The 5fδ level of AlH¹³⁺ at R = 4 bohr

An electron in ℝ³ has H = −½Δ − 13/r_A − 1/r_B in atomic units, with A and B fixed 4 apart. In ξ = (r_A+r_B)/4 and η = (r_B−r_A)/4, 5fδ has axial angular momentum m = 2, one node in ξ and one node in η. We enclose the 5fδ eigenvalue E.

Bounds are rounded outwards (lower ones down, upper ones up). Gaps and percentages come from the printed numbers, unless stated otherwise.

At R = 0 the level is the 5f state of charge 14, at −98/25. 4dδ and 5fδ never cross, so at large R they end at −169/32 (n = 4 on A) and −169/50 (n = 5 on A), 5fδ with parabolic numbers n₁ = 1, n₂ = 1. The multipole series −169/50 − 1/R + 300/(169R³) estimates −3.6023, without proof.

With E = −(1/8)p², 2r_Ar_B(H−E) splits into
X = −∂(ξ²−1)∂ + 4/(ξ²−1) + p²(ξ²−1) − 56ξ on ξ > 1 and Y = −∂(1−η²)∂ + 4/(1−η²) + p²(1−η²) − 48η on |η| < 1.
Let α be X's second eigenvalue, and β Y's second. Both grow with p, and they cancel at the p of 5fδ. So any p and λ with α ≥ λ ≥ −β prove E ≥ −(1/8)p², and the reverse inequalities prove the reverse.

For a lower bound take p = 5.4 and λ = −17, and put ν = 56/2p = 140/27 and x = 10.8(ξ−1). Expand in Laguerre functions, f = x e^(−x/2) Σ cₖLₖ⁽²⁾(x), whose squared norms go as the binomials C(k+2,2). X is the diagonal 21.6(k+3/2) − ν(ν−1) − 56, plus D†D with D = x d/dx + x/2 − 113/27, minus 21.6/(x+21.6). D†D is a sum of squares that link neighbouring k. The last term is −1 plus more squares, since f²x/(x+21.6) is the minimum of (f−d)² + xd²/21.6 over a second series d with coefficients dₖ. Dropping the squares that reach k ≥ 3 can only lower X + 17. It leaves a diagonal tail ≥ 35.4 and this form, exact in the proof and rounded here:
−29.30c₀² − 23.10c₁² + 83.39c₂² + (3.185c₀ + 3c₁)² + 3(2.185c₁ + 4c₂)² + (c₀ − d₀)² + 3(c₁ − d₁)² + 6(c₂ − d₂)² + 0.1389(d₀ − d₁)² + 0.5556(d₁ − d₂)².
Gaussian elimination, here and below on the exact form, gives the pivots 1.14 (d₀), −19.0 (c₀), 3.68 (d₁), 5.47 (c₁), 6.43 (d₂), 9.50 (c₂). Each negative one counts an eigenvalue under λ, and with one negative pivot, α ≥ −17.

On series Σ (2l+1)uₗPₗ⁽²⁾(η) of associated Legendre functions, Y − 17 has the form Σ C(l+2,4)[(2l+1)(l²+l−65)uₗ² + 48(l+3)(uₗ−uₗ₊₁)² + 29.16(l+3)(l+4)(uₗ−uₗ₊₂)²/(2l+3)]. Dropping the squares that reach l ≥ 11 leaves a tail ≥ 67 and this symmetric 9×9 band matrix:
l | diagonal | to l+1 | to l+2 | pivot
2 | 69.97 | −240 | −125.0 | 70.0
3 | 505.4 | −1440 | −680.4 | −318
4 | 2757 | −5040 | −2227 | 13521
5 | 11338 | −13440 | −5653 | 12715
6 | 37224 | −30240 | −12247 | 22287
7 | 103137 | −60480 | −23774 | 41528
8 | 251140 | −110880 | −42543 | 88663
9 | 481484 | −190080 | – | 190148
10 | 700398 | – | – | 309623
With one negative pivot, β ≥ 17 and E ≥ −(1/8)(5.4)² ≥ −3.645.

For an upper bound keep every square, but set the coefficients with k ≥ 3 or l ≥ 11 to zero, which can only raise α and β. At p = 5.35, λ = −17.5 and ν = 560/107, X + 17.5 gives
−29.56c₀² − 24.47c₁² + 79.46c₂² + (3.234c₀ + 3c₁)² + 3(2.234c₁ + 4c₂)² + 6(1.234c₂)² + (c₀ − d₀)² + 3(c₁ − d₁)² + 6(c₂ − d₂)² + 0.1402(d₀ − d₁)² + 0.5607(d₁ − d₂)² + 1.402d₂²,
with pivots 1.14 (d₀), −19.0 (c₀), 3.68 (d₁), 4.91 (c₁), 7.83 (d₂), −5.32 (c₂), so α < −17.5. Y − 17.5 gives Σ C(l+2,4)[(2l+1)(l²+l−65.5)uₗ² + 48(l+3)(uₗ−uₗ₊₁)² + 28.6225(l+3)(l+4)(uₗ−uₗ₊₂)²/(2l+3)]:
l | diagonal | to l+1 | to l+2 | pivot
2 | 65.17 | −240 | −122.7 | 65.2
3 | 475.4 | −1440 | −667.9 | −409
4 | 2646 | −5040 | −2186 | 11175
5 | 11029 | −13440 | −5548 | 11781
6 | 36502 | −30240 | −12021 | 19861
7 | 101649 | −60480 | −23336 | 31040
8 | 248345 | −110880 | −41759 | 20608
9 | 548077 | −190080 | – | −922957
10 | 1.115×10⁶ | – | – | 1.35×10⁶
With 2 negative pivots, β < 17.5 and E < −3.577.

Keeping N Laguerre and L Legendre terms, and tuning p, gives these bounds on E. The spreads are the distances between the two bounds on α, and on β, at the true p.
N | L | α spread | β spread | lower | upper | gap/(−E) | time
0 | 0 | – | – | −12.1 | none | – | 6 ms
3 | 3 | 0.1 | 56 | −8.04 | −2.58 | 151% | 9 ms
3 | 5 | 0.1 | 15 | −4.51 | −3.30 | 34% | 9 ms
3 | 7 | 0.1 | 5 | −3.96 | −3.57 | 11% | 8 ms
3 | 9 | 0.1 | 0.2 | −3.624 | −3.605 | 0.53% | 8 ms
4 | 11 | 3×10⁻⁵ | 0.002 | −3.60801 | −3.60786 | 0.0042% | 9 ms
4 | 13 | 3×10⁻⁵ | 1×10⁻⁵ | −3.6078751 | −3.6078726 | 6.9×10⁻⁵% | 9 ms
5 | 15 | 6×10⁻⁸ | 3×10⁻⁸ | −3.6078731559 | −3.6078731501 | 1.6×10⁻⁷% | 9 ms
The first row, with no squares, solves 10p + 28/p − 784/p² = 93. With long cuts but one whole group of squares omitted, the bound is −6.52 without 48(1−η) (81% too low), −5.54 without p²(1−η²) (54% too low), −4.05 without D†D (12% too low) and −3.620 without the differences of the dₖ (0.34% too low). The estimate −3.6023 was 0.15% too high.

Uncertified, the eigenfunctions of X and Y for 5fδ have ⟨ξ⟩ = 1.511, ⟨ξ²⟩ = 2.421, ⟨η⟩ = 0.590 and ⟨η²⟩ = 0.412. So ⟨1/r_A⟩ = (1/2)(1.511 + 0.590)/(2.421 − 0.412) = 0.523, ⟨1/r_B⟩ = (1/2)(1.511 − 0.590)/(2.421 − 0.412) = 0.229. Their unrounded values give ⟨−½Δ⟩ = 3.42 and, by the virial theorem, dE/dR = 0.048.

Changing the number of ξ nodes from 1, cuts that reach a gap of 0.01% before rounding give:
level | ξ, η nodes | p | N | L | E
4fδ | 0, 1 | 6.7 | 3 | 12 | [−5.5507, −5.5504]
5fδ | 1, 1 | 5.4 | 4 | 11 | [−3.6081, −3.6078]
6fδ | 2, 1 | 4.5 | 5 | 11 | [−2.5361, −2.5360]
7fδ | 3, 1 | 3.9 | 6 | 10 | [−1.8808, −1.8807]
8fδ | 4, 1 | 3.4 | 7 | 10 | [−1.4505, −1.4504]
Written as −196/(2(n−δ)²), their midpoints have the quantum defects δ ≈ −0.202, −0.212, −0.216, −0.219 and −0.220.